Critical couplings of the tail 1/r⁸ + 4/r¹⁰ outside a hard core, from Birman–Schwinger traces

In the continuum in three dimensions, H = −∇² − g v(r) (ħ = 1, mass ½), with v(r) = 1/r⁸ + 4/r¹⁰ outside a hard core at r = 1, where the wavefunction vanishes. Bound states with ℓ = 0 appear at couplings g₁ < g₂ < …. Bound the first two from the sums Tₙ = Σⱼ gⱼ⁻ⁿ, then repeat for ℓ = 1 and for ℓ = 2.

Bounds are rounded outwards (lower ones down, upper ones up). Percentages come from the printed numbers.

At zero energy the decaying radial function is f/r, with f″ = −g v f and f(∞) = 1. It fits the core when the Jost function D(g) = f(1) vanishes. In f = Σ(−g)ⁿfₙ, with f₀ = 1, the step from v fₙ to fₙ₊₁ turns r^(−p) into r^(2−p)/((p − 2)(p − 1)). With D = Σ(−g)ⁿdₙ:

v f₀ = 1/r⁸ + 4/r¹⁰
f₁ = 1/(42r⁶) + 1/(18r⁸)
d₁ = 1/42 + 1/18 = 5/63 ≈ 0.07936508
v f₁ = 1/(42r¹⁴) + 19/(126r¹⁶) + 2/(9r¹⁸)
f₂ = 1/(6552r¹²) + 19/(26460r¹⁴) + 1/(1224r¹⁶)
d₂ = 1/6552 + 19/26460 + 1/1224 = 9869/5847660 ≈ 0.001687684
d₃ ≈ 0.00001634716, d₄ ≈ 9.020124×10⁻⁸, d₅ ≈ 3.210129×10⁻¹⁰, d₆ ≈ 7.975169×10⁻¹³

Decimals are shown rounded, and later steps use unrounded values. D is the determinant Π(1 − g/gⱼ) of a positive kernel, so T₁ = d₁, T₂ = d₁T₁ − 2d₂, and so on by Newton's identities:

T₂ = 25/3969 − 9869/2923830 = 25643/8771490 ≈ 0.002923449
T₃ = 25643/110520774 − 9869/73680516 + 48248953/983839556700 ≈ 0.0001471181
T₄ ≈ 0.000011676037 − 4.933856×10⁻⁶ + 1.297394×10⁻⁶ − 3.60805×10⁻⁷ ≈ 7.678770×10⁻⁶
T₅ ≈ 4.033737×10⁻⁷, T₆ ≈ 2.121641×10⁻⁸

Positivity means Tₙ^(−1/n) < g₁ < Tₙ₋₁/Tₙ. By Bonferroni's inequalities, the first zero of D cut off at order n is a lower bound for odd n and an upper one for even n. A validated node count gives 19.0061525 < g₁ < 19.0061526, and brackets give each printed bound's relative error, from the middle of that interval.

n | Tₙ^(−1/n) | Tₙ₋₁/Tₙ | zero at order n
1 | 12.6 (34%) | none | 12.6 (34%)
2 | 18.49 (2.7%) | 27.2 (43%) | none
3 | 18.942 (0.34%) | 19.88 (4.6%) | 18.67 (1.8%)
4 | 18.9966 (0.050%) | 19.16 (0.81%) | 19.032 (0.14%)
5 | 19.0045 (0.0087%) | 19.037 (0.16%) | 19.0049 (0.0066%)
6 | 19.00588 (0.0014%) | 19.0124 (0.033%) | 19.006195 (0.00022%)

Four traces also define a 2×2 Ritz problem, (T₁ − gT₂)(T₃ − gT₄) = (T₂ − gT₃)², or g² − 222.8410g + 3888.708 = 0. Its roots G₁ ≈ 19.0851 and G₂ ≈ 203.76 give g₁ ≤ 19.086, 1.9 times closer than T₃/T₄, and g₂ ≤ 204. Taking G₂⁻⁴ ≈ 5.80×10⁻¹⁰ out of T₄ raises that trace's bound from 18.99665 to g₁ ≥ 18.99701, which removes 3.8% of its error. Taking G₁⁻² ≈ 0.0027454 out of T₂ gives g₂ ≥ 74.9, which is 17% below the node count's g₂ ≈ 90.616.

For ℓ = 1, the divisor is (p − 2)(p + 1):
v f₀ = 1/r⁸ + 4/r¹⁰
f₁ = 1/(54r⁶) + 1/(22r⁸)
d₁ = 1/54 + 1/22 = 19/297 ≈ 0.06397306
v f₁ = 1/(54r¹⁴) + 71/(594r¹⁶) + 2/(11r¹⁸)
f₂ = 1/(9720r¹²) + 71/(141372r¹⁴) + 1/(1672r¹⁶)
d₂ = 1/9720 + 71/141372 + 1/1672 = 145433/120873060 ≈ 0.001203188
d₃ ≈ 0.00001069041, d₄ ≈ 5.517886×10⁻⁸
T₂ = 361/88209 − 145433/60436530 ≈ 0.001686177
T₃ = 3362921/31175706870 − 145433/1889436780 + 44134481/1376139788100 ≈ 0.00006296952
T₄ ≈ 4.028353×10⁻⁶ − 2.028788×10⁻⁶ + 6.838981×10⁻⁷ − 2.207154×10⁻⁷ ≈ 2.462748×10⁻⁶
Then g² − 274.0286g + 6321.911 = 0, so 25.243 ≤ g₁ ≤ 25.44 and, from T₂, 84 ≤ g₂ ≤ 249.

For ℓ = 2, the divisor is (p − 2)(p + 3):
v f₀ = 1/r⁸ + 4/r¹⁰
f₁ = 1/(66r⁶) + 1/(26r⁸)
d₁ = 1/66 + 1/26 = 23/429 ≈ 0.05361305
v f₁ = 1/(66r¹⁴) + 85/(858r¹⁶) + 2/(13r¹⁸)
f₂ = 1/(13464r¹²) + 85/(228228r¹⁴) + 1/(2184r¹⁶)
d₂ = 1/13464 + 85/228228 + 1/2184 = 10529/11639628 ≈ 0.0009045822
d₃ ≈ 7.428727×10⁻⁶, d₄ ≈ 3.604164×10⁻⁸
T₂ = 529/184041 − 10529/5819814 = 98499/92470378 ≈ 0.001065195
T₃ = 755159/13223264054 − 242167/4993400412 + 237904837/10674993829500 ≈ 0.00003089713
T₄ ≈ 1.6564897×10⁻⁶ − 9.635566×10⁻⁷ + 3.982767×10⁻⁷ − 1.441665×10⁻⁷ ≈ 9.470433×10⁻⁷
Then g² − 329.8502g + 9636.550 = 0, so 32.056 ≤ g₁ ≤ 32.40 and, from T₂, 94 ≤ g₂ ≤ 298.

In these two cases node counts give g₁ ≈ 25.266 and 32.100, and g₂ ≈ 104.59 and 119.07, so g₂/g₁ goes from 4.77 to 4.14 and 3.71. Bargmann's 1/T₁ now falls short of g₁ by 38% and 42%, and T₂^(−1/2) by 3.6% and 4.5%. Since 32.40 < 74.9, the first ℓ = 2 level binds before the second ℓ = 0 level.